How low can the energy of GeH₄ go?

36 nonrelativistic electrons move in the continuum among 5 fixed point nuclei: one of charge 32 and four of charge 1. All Coulomb terms are included. E is the infimum of the ground-state energy, in hartrees, over all positions of the nuclei. Bound it by hand.

Final and intermediate bounds are rounded outwards (lower ones down, upper ones up) unless marked ≈, with the constant K rounded down. Gaps come from the printed bounds.

1. The united atom. Drop every repulsion, and give a nucleus of charge Z the share Z/36 of the kinetic energy. The Hamiltonian becomes an average of bare atoms of charge 36, whose shells fill as 2, 8, 18, 8:
E ≥ −648·(2 + 8/4 + 18/9 + 8/16) = −4212.

2. The nearest nucleus. The potential is linear in each nuclear charge, so at worst each is 0 or 32. By Baxter's inequality the whole potential energy is at least −Σ 65/dᵢ, where dᵢ is electron i's distance from the nearest nucleus. The kinetic energy at density ρ is at least K∫ρ^(5/3) (Lieb–Thirring), with K = 2.23 (Frank, Hundertmark, Jex and Nam), and Kρ^(5/3) − Wρ ≥ −cW₊^(5/2) with c = 0.4(0.6/K)^(3/2). Here c ≤ 0.0559. For W = 65/d − 65/0.12, ∫W₊^(5/2) ≤ 5·(5π²/4)·65^(5/2)·√0.12 ≤ 727900, so
E ≥ −0.0559·727900 − 36·65/0.12 ≥ −60190.

3. Teller's theorem. By Lieb and Oxford, Σ 1/rᵢⱼ averages at least the Hartree energy D less 1.68∫ρ^(4/3). Since 1.68ρ^(4/3) ≤ 0.12ρ^(5/3) + 0.84²ρ/0.12, that costs 0.84²·36/0.12 ≤ 211.7 and leaves K = 2.11, with c ≤ 0.0607. What remains is a Thomas–Fermi functional, in which atoms never bind, so each nucleus can be treated alone. The tangent to D at a cloud that screens Z/r to W = Z/(r(1 + ar)²) costs 0.4Z²a, and ∫W^(5/2) = (35π²/32)Z^(5/2)/√a.
Ge, with a = 2.8: 0.4·32²·2.8 + 0.0607·(35π²/32)·32^(5/2)/√2.8 ≤ 3416
H, with a = 0.88: 0.4·1²·0.88 + 0.0607·(35π²/32)·1^(5/2)/√0.88 ≤ 1.051
So E ≥ −3416 − 4·1.051 − 211.7 ≥ −3632.

4. Separate atoms as the trial state. For this bound, take the filling 1s² 2p⁶ 2s² 3d¹⁰ 3s² 3p⁶ 4f⁴, which needn't be the atom's own. Average over determinants and drop exchange. By Newton's theorem each pair repels by at most ⟨1/r⟩ of its later member, so each subshell sees a point charge Z* and can be hydrogenic. Within a nodeless one there is a further factor 1 − C(4n, 2n)/16ⁿ, at most 5/8 for 1s, 0.73 for 2p, 0.78 for 3d and 0.81 for 4f. Some combination of hydrogenic 2p and 3p is orthogonal to the 2p already chosen, and serves as 3p with energy at most −Z*²/18; likewise for 2s and 3s.
Ge 1s²: Z* = 32 − 5/16 = 31.6875, energy −2·31.6875²/2 ≤ −1004
Ge 2p⁶: Z* = 32 − 2 − 2.5·0.73 = 28.175, energy −6·28.175²/8 ≤ −595
Ge 2s²: Z* = 32 − 8 − 0.5 = 23.5, energy −2·23.5²/8 ≤ −138
Ge 3d¹⁰: Z* = 32 − 10 − 4.5·0.78 = 18.49, energy −10·18.49²/18 ≤ −189
Ge 3s²: Z* = 32 − 20 − 0.5 = 11.5, energy −2·11.5²/18 ≤ −14
Ge 3p⁶: Z* = 32 − 22 − 2.5 = 7.5, energy −6·7.5²/18 ≤ −18
Ge 4f⁴: Z* = 32 − 28 − 1.5·0.81 = 2.785, energy −4·2.785²/32 ≤ −0.96
A hydrogen atom has −1/2.
Adding the atoms, E ≤ −1958.96 − 4·1/2 ≤ −1960.

Result: −3632 ≤ E ≤ −1960. Relative to the trial state's total binding, 1960, the gaps are 115% (united atom), 2971% (Baxter and Lieb–Thirring) and 85.3% (Teller). Step 1 isn't extensive: for 7 copies of GeH₄ the united atom gives −31752·(2 + 8/4 + 18/9 + 32/16 + 50/25 + 72/36 + 70/49) ≈ −426400, below step 2's −421330.